10 repelling beads joined by 14 springs

Classical beads a to j move in three dimensions. Each of the springs ab, bc, bh, bj, cd, ci, de, dj, ef, ei, fg, fh, fj, hi has the energy r²/2, and each of the 45 pairs of beads adds −ln r, r being their distance. Springs can cross. Enclose the lowest energy E₀.

Bounds are rounded outwards (lower ones down, upper ones up), the best c down, and energies in other dimensions up. Gaps come from the printed bounds.

For any w > 0, −ln r ≥ m(w) − wr²/2 with m = (1 + ln w)/2, and equality at w = 1/r². Giving each pair a weight w leaves Σ m(w) plus a quadratic form in the positions, with the matrix Ω = L − L(w), where L is the springs' graph Laplacian and L(w) that of the weights. So Ω ⪰ 0 proves E₀ ≥ Σ m(w).

Equal weights. The degrees are 1, 4, 3, 3, 3, 4, 1, 3, 3, 3, and det(λ − L) = λ(λ − 2)(λ − 4)(λ³ − 8λ² + 17λ − 8)(λ⁴ − 14λ³ + 65λ² − 114λ + 60). Its lowest nonzero root, 0.65708, must cover the eigenvalue 10w of L(w), so w = 0.0657 (rounded down) and E₀ ≥ −38.76.

Paths. There are 14, 18, 10, 3 pairs at graph distances D = 1, 2, 3, 4. Try w = c/D². By Cauchy–Schwarz a pair's r² is at most D times the sum of r² along a shortest path, so it loads each spring there by c/D, shared equally among such paths. The loads, divided by c, are
ab fg: 1 + 3/2 + 3/3 + 2/4 = 4
bh bj fh fj: 1 + 3/2 + (5/2)/3 + 1/4 = 3.5833
bc ef: 1 + 3/2 + 2/3 + (2/3)/4 = 3.3333
dj hi: 1 + 2/2 + 2/3 + (1/3)/4 = 2.75
cd ci de ei: 1 + 2/2 + (3/2)/3 + (1/2)/4 = 2.625
Loads up to 1 keep Ω ⪰ 0, so c ≈ 0.2500. The unrounded c gives m ≈ −0.1931, −0.8863, −1.2918, −1.5794 and E₀ ≥ −36.32. Testing Ω directly allows c = 0.3356, for −29.69.

Free weights. E is convex in the Gram matrix of the beads, so its minimum in 9 dimensions is easy to find, and its unrounded distances give the best w, here rounded down.
pairs | D | r | w | m
ab fg | 1 | 2.133 | 0.219 | −0.2593
bc ef | 1 | 1.758 | 0.323 | −0.0651
bh bj fh fj | 1 | 1.921 | 0.271 | −0.1528
cd ci de ei | 1 | 1.570 | 0.405 | 0.0481
dj hi | 1 | 1.597 | 0.391 | 0.0305
ac eg | 2 | 3.542 | 0.0797 | −0.7647
ah aj gh gj | 2 | 3.859 | 0.0671 | −0.8508
bd bi df fi | 2 | 2.606 | 0.147 | −0.4587
bf | 2 | 3.328 | 0.0902 | −0.7029
ce | 2 | 2.438 | 0.168 | −0.3919
ch cj eh ej | 2 | 2.190 | 0.208 | −0.2851
di | 2 | 1.976 | 0.256 | −0.1813
hj | 2 | 1.896 | 0.278 | −0.1401
ad ai dg gi | 3 | 4.582 | 0.0476 | −1.0225
af bg | 3 | 5.327 | 0.0352 | −1.1734
be cf | 3 | 3.347 | 0.0892 | −0.7084
dh ij | 3 | 2.510 | 0.158 | −0.4226
ae cg | 4 | 5.477 | 0.0333 | −1.2011
ag | 4 | 7.158 | 0.0195 | −1.4687
Ω has the diagonal 0.384, 2.407, 1.081, 0.996, 1.081, 2.407, 0.384, 1.081, 0.996, 1.081, and exact elimination finds only the positive pivots 0.384, 0.819, 0.740, 0.642, 0.587, 1.61, 0.002, 0.01, 0.003. So E₀ ≥ −22.901. Weights of 14 digits (<0.01 s) give −22.865925, and with the best of 150 descents in 3D,
−22.865925 ≤ E₀ ≤ −22.865924.

Relative to the spring energy, which the virial theorem fixes at 22.5, the gap is 71% with equal weights, 60% with paths, 30% with the best c and under 0.0001% with free weights. The relaxed optimum spans 3 dimensions (numerically), with Σx² = 34.1, 10.9, 3.75 along its principal axes. The best energies found in 1D (−14.0684) and in 2D (−21.3494) obey the same bound.